Bounds on the magnetization curve of the spin-3/2 Heisenberg antiferromagnet on the Cairo pentagonal lattice, J = (1, 1)

Spins 3/2 sit on the infinite Cairo pentagonal lattice (the dual of the tiling 3².4.3.4). Its 2D cell has six sites (A1, A2, B1 to B4), and B2(0,−1) is B2 shifted by (0,−1) cells. Each cell's ten bonds form two symmetry classes:
class 1, J₁ = 1: A1–B1, A1–B2(0,−1), A1–B3, A1–B4, A2–B1(1,0), A2–B2, A2–B3, A2–B4(1,1) (making a connected net)
class 2, J₂ = 1: B1–B2, B3–B4(1,0) (making dimers)
H = Σ J Sᵢ·Sⱼ − h Σ Sᶻᵢ counts each bond once, with ħ = 1. Bound the ground-state energy per site e at every h ≥ 0, and the field h* at which all spins become polarized.

Decimal bounds and ranges are rounded outwards (lower ends down, upper ends up), the cone's coefficient of sin²θ up and its highest h down. Gaps and the trial energy's size come from the rounded bounds.

Let c₁, c₂ be the mean of ⟨S·S⟩ over each class, and m that of ⟨Sᶻ⟩, which by site letter is m = (1/3)m(A) + (2/3)m(B). Then e = (4/3)c₁ + (1/3)c₂ − hm. A piece with total spin T has Tᶻ ≤ T, so any rising line under its levels, plotted against T, is an operator inequality in Tᶻ. Averaged over the piece's symmetry copies, it holds for these means in any state. S₁, S₂, … are a piece's spins as listed, and a sum of spins shares its letter with its quantum number.

The bond A1–B1 has levels −15/4, −11/4, −3/4, 9/4 at T = 0, 1, 2, 3, so c₁ ≥ max[−15/4, m(A) + m(B) − 15/4, 2m(A) + 2m(B) − 19/4, 3m(A) + 3m(B) − 27/4].
The bond B1–B2 likewise gives c₂ ≥ max[−15/4, 2m(B) − 15/4, 4m(B) − 19/4, 6m(B) − 27/4].
(a) On the four-arm star {A1, B1, B3, B4, B2(0,−1)}, K = S₂+S₃+S₄+S₅ and T = S₁+K give S₁·K = (1/2)T(T+1) − (1/2)K(K+1) − 15/8. Its lowest level for each T is −9/2, −6, −15/2, −9, −21/2, −5, 3/2, 9 at T = 1/2, 3/2, 5/2, 7/2, 9/2, 11/2, 13/2, 15/2, and Tᶻ averages to m(A) + 4m(B). So
  4c₁ ≥ max[−21/2, (11/2)m(A) + 22m(B) − 141/4, (13/2)m(A) + 26m(B) − 163/4, (15/2)m(A) + 30m(B) − 189/4].
(b) On the three-arm star {B1, A1, B2, A2(−1,0)}, K = S₂+S₃+S₄ and T = S₁+K give S₁·K = (1/2)T(T+1) − (1/2)K(K+1) − 15/8. Its lowest level for each T is −15/4, −21/4, −27/4, −33/4, −17/4, 3/4, 27/4 at T = 0, 1, 2, 3, 4, 5, 6, and Tᶻ averages to 2m(A) + 2m(B). So
  2c₁ + c₂ ≥ max[−33/4, 8m(A) + 8m(B) − 81/4, 10m(A) + 10m(B) − 97/4, 12m(A) + 12m(B) − 117/4].

Minimizing e under these, with c₁ ≤ 9/4, c₂ ≤ 9/4, |m(A)| ≤ 3/2 and |m(B)| ≤ 3/2, gives a broken line:
h | optimal c₁, c₂ | optimal m(A), m(B) | e ≥
0 to 2 | −21/8, −3 | 11/16, 3/8 | −9/2 − (23/48)h
2 to 4 | −21/8, −11/4 | 9/16, 1/2 | −53/12 − (25/48)h
4 to 6 | −21/8, −3/4 | 1/16, 1 | −15/4 − (11/16)h
6 to 147/19 | −21/8, 1/8 | −1/12, 55/48 | −83/24 − (53/72)h
147/19 to 55/7 | −5/4, 3/4 | 1/2, 5/4 | −17/12 − h
55/7 to 267/25 | −3/4, 45/52 | 19/26, 33/26 | −37/52 − (85/78)h
267/25 to 11 | 3/8, 3/2 | 1, 11/8 | 1 − (5/4)h
above 11 | 9/4, 9/4 | 3/2, 3/2 | 15/4 − (3/2)h
As e is concave in h, and its slope is at least −3/2, only the corners need proof, each by a positive combination of the inequalities. For example:
  h = 0: e = (2/3)c₁ + (1/3)(2c₁ + c₂) ≥ −7/4 − 11/4 = −9/2
  h = 147/19: e = (68/57)(c₁ − 2m(A) − 2m(B)) + (1/3)(c₂ − 6m(B)) + (1/57)(8c₁ − 11m(A) − 44m(B)) ≥ −17/3 − 9/4 − 47/38 = −2087/228
  h = 11: e = (28/27)(c₁ − 3m(A) − 3m(B)) + (1/3)(c₂ − 6m(B)) + (1/27)(8c₁ − 15m(A) − 60m(B)) ≥ −7 − 9/4 − 7/2 = −51/4

Trial states give upper bounds. In the cone state the spins have azimuth 0° at A1, 90° at A2, 135° at B1, 315° at B2, 225° at B3, 225° at B4, advancing by 180° and 180° per cell along the axes, and one polar angle θ. So e ≤ −2.8713 sin²θ + (15/4) cos²θ − (3/2)h cos θ, which is least at cos θ ≈ 0.1133 h, up to 1.
State 1 has A1 and A2 down and the rest up: c₁ = −9/4, c₂ = 9/4 and m = 1/2, so e ≤ −9/4 − (1/2)h.
State 2 has all spins up: c₁ = 9/4, c₂ = 9/4 and m = 3/2, so e ≤ 15/4 − (3/2)h.

The pieces are added one at a time below. Gaps are relative to 2.871, the size of the trial energy at h = 0. The last column is what the inequalities allow once e is at most the trial energy, before that is rounded.
h | e ≥ from bonds | with (a) | with (b) | e ≤ | gap | m over its saturated value
0 | −6.250 | −4.750 | −4.500 | −2.871 (cone) | 57% | ≤ 0.55
2 | −6.250 | −5.459 | −5.459 | −3.250 (state 1) | 77% | ≤ 0.69
4 | −6.584 | −6.500 | −6.500 | −4.250 (state 1) | 78% | ≤ 0.81
6 | −7.917 | −7.875 | −7.875 | −5.929 (cone) | 68% | 0.15 to 0.91
8 | −9.584 | −9.430 | −9.430 | −8.308 (cone) | 39% | 0.31 to 0.99
10 | −11.917 | −11.609 | −11.609 | −11.250 (state 2) | 13% | 0.61 to 1.00

Above h = 11 the lower bound equals the polarized state's energy, so h* ≤ 11. The cone is lower than that state up to h = 8.828. Small tilts εu, with u = 2, 2, −1, −1, −1, −1 on A1, A2, B1, B2, B3, B4, do better. As Σ(uᵢ − uⱼ)² is 72 and 0 by class, they change a cell's energy by ε²/2 times hΣSᵢuᵢ² − ΣJSᵢSⱼ(uᵢ − uⱼ)² = 18h − 162, which is negative for h < 9. So 9.000 ≤ h* ≤ 11.000.